Casimir bounds for a Heisenberg magnet in a field on an infinite chain of corner-sharing tetrahedra

Site i has spin sᵢ and spin vector Sᵢ (ħ = 1). H is the sum of h over all shifts of the site numbers by multiples of 3. Enclose the ground-state energy per cell, e₀, for
  h = 2S₁·S₂ + 2S₁·S₃ + S₁·S₄ + 2S₂·S₃ + 2S₂·S₄ + 2S₃·S₄ − 14(S₁ᶻ + S₂ᶻ + S₃ᶻ), with all spins 3/2

Bounds are rounded outwards (lower ones down, upper ones up). Percentages come from the rounded numbers as printed.

Giving each term its own lowest eigenvalue, e₀ ≥ −417/4. Larger blocks can do better, and the addition of angular momenta solves some of them. Translates of a term count as the same term.

If the spins of two groups of sites add up to p ≥ q, the scalar product of their spin vectors is at least −q(p + 1). Two groups of sites whose spins add up to p and q have, at total spin S, a scalar product of at least [S(S+1) − p(p+1) − q(q+1)]/2. When a block's field μ equals one of its allowed values of S, S(S+1)/2 − μS is least there. Allowing single bonds to take shares of the field, write h as the sum of the left sides in
  (1/3)(−S₂·S₃) ≥ −3/4
  S₄·S₁ ≥ −(3/2)·(5/2) = −15/4
  S₄·S₂ − (S₂ + S₄)ᶻ ≥ (2 − 2·(15/4))/2 − 1 = −15/4
  S₄·S₂ − 2(S₂ + S₄)ᶻ ≥ (6 − 2·(15/4))/2 − 4 = −19/4
  S₄·S₃ − (S₃ + S₄)ᶻ ≥ −15/4
  S₄·S₃ − 2(S₃ + S₄)ᶻ ≥ −19/4
  2[S₁·S₂ − 2(S₁ + S₂)ᶻ] ≥ 2[(6 − 2·(15/4))/2 − 4] = −19/2
  2[S₁·S₃ − 2(S₁ + S₃)ᶻ] ≥ −19/2
  (7/3)[S₂·S₃ − 3(S₂ + S₃)ᶻ] ≥ (7/3)[(12 − 2·(15/4))/2 − 9] = −63/4
The shared terms add up: −1/3 + 7/3 = 2 for S₂·S₃; 1 + 1 = 2 for S₂·S₄, S₃·S₄; −1 − 1·2 − 1 − 1·2 − 2·2 − 2·2 = −14 for S₁ᶻ; −1 − 1·2 − 2·2 − (7/3)·3 = −14 for S₂ᶻ, S₃ᶻ. So e₀ ≥ −225/4 = −56.25.

Allowing stars (a site with some of its neighbours), write h as the sum of the left sides in
  S₄·S₁ − 2(S₁ + S₄)ᶻ ≥ −19/4
  2[S₂·S₃ − 2(S₂ + S₃)ᶻ] ≥ −19/2
  2[S₄·(S₂ + S₆) − (5/2)(S₂ + S₄ + S₆)ᶻ] ≥ 2[(35/4 − 15/4 − 12)/2 − 25/4] = −39/2
  2[S₄·(S₃ + S₅) − (5/2)(S₃ + S₄ + S₅)ᶻ] ≥ −39/2
Here −1·4 − 2·(5/2) − 2·(5/2) = −14 for S₁ᶻ; −2·2 − 2·(5/2) − 2·(5/2) = −14 for S₂ᶻ, S₃ᶻ. So e₀ ≥ −213/4 = −53.25.

Over all pairs of a group with total spin S, Σ Sᵢ·Sⱼ = [S(S+1) − Σ sᵢ(sᵢ+1)]/2. Allowing fully connected groups, write h as the sum of the left sides in
  (3/49)[S₂·S₃ − 3(S₂ + S₃)ᶻ] ≥ (3/49)[(12 − 2·(15/4))/2 − 9] = −81/196
  (26/49)[S₄·(S₂ + S₃ + S₅ + S₆) − (13/2)(S₂ + S₃ + S₄ + S₅ + S₆)ᶻ] ≥ (26/49)[(195/4 − 15/4 − 42)/2 − 169/4] = −2119/98
  (23/49)[S₁·S₂ + S₁·S₃ + S₂·S₃ − (7/2)(S₁ + S₂ + S₃)ᶻ] ≥ (23/49)[(63/4 − 3·(15/4))/2 − 49/4] = −230/49
  (18/49)[S₁·S₂ + S₁·S₃ + S₁·S₄ + S₂·S₃ + S₂·S₄ + S₃·S₄ − 3(S₁ + S₂ + S₃ + S₄)ᶻ] ≥ (18/49)[(12 − 4·(15/4))/2 − 9] = −27/7
  (31/49)[S₁·S₂ + S₁·S₃ + S₁·S₄ + S₂·S₃ + S₂·S₄ + S₃·S₄ − 4(S₁ + S₂ + S₃ + S₄)ᶻ] ≥ (31/49)[(20 − 4·(15/4))/2 − 16] = −837/98
  (23/49)[S₂·S₃ + S₂·S₄ + S₃·S₄ − (7/2)(S₂ + S₃ + S₄)ᶻ] ≥ −230/49
Here 3/49 + 23/49 + 18/49 + 31/49 + 23/49 = 2 for S₂·S₃; −(3/49)·3 − (26/49)·13 − (23/49)·(7/2) − (18/49)·3 − (31/49)·4 − (23/49)·(7/2) = −14 for S₂ᶻ, S₃ᶻ; 26/49 + 18/49 + 31/49 + 23/49 = 2 for S₂·S₄, S₃·S₄; 26/49 + 23/49 + 18/49 + 31/49 = 2 for S₁·S₂, S₁·S₃; −(26/49)·(13/2) − (23/49)·(7/2) − (18/49)·6 − (31/49)·8 − (23/49)·(7/2) = −14 for S₁ᶻ; 18/49 + 31/49 = 1 for S₁·S₄. So e₀ ≥ −1227/28 ≥ −43.8215. Allowing bipartite blocks (two groups with every bond between them) gains nothing.

For an upper bound, take the state, repeated every six sites, with
  S₄ and S₁ + S₂ + S₅ + S₆ (spin 6) coupled to spin 9/2 up, with scalar product −21/2 and ⟨S₁ᶻ⟩ = ⟨S₂ᶻ⟩ = ⟨S₅ᶻ⟩ = ⟨S₆ᶻ⟩ = 63/44, ⟨S₄ᶻ⟩ = −27/22
  S₃ᶻ = 3/2
In a group of sites at its largest spin p, Sᵢ acts as sᵢ/p times the group's spin, and an inner bond gives sᵢsⱼ. The moments follow from a rule: if spins p and q are coupled to total spin S with Sᶻ = S, the first has the mean z component [S(S+1) + p(p+1) − q(q+1)]/(2S + 2). A bond between separate factors of the state gives ⟨Sᵢᶻ⟩⟨Sⱼᶻ⟩. Two cells give e₀ ≤ [2·(9/4) + 2·(63/44)·(3/2) − 21/8 + 2·(63/44)·(3/2) + 2·(−21/8) + 2·(3/2)·(−27/22) + 2·(−21/8) + 2·(−21/8) + (−27/22)·(63/44) + 2·(9/4) + 2·(63/44)·(63/44) + 2·(63/44)·(63/44) − 14·6]/2 = −3609/88 ≤ −41.0113.

Hence −43.8215 ≤ e₀ ≤ −41.0113, a gap of 6.9% of the trial energy's depth below the spectrum's mean (at 0).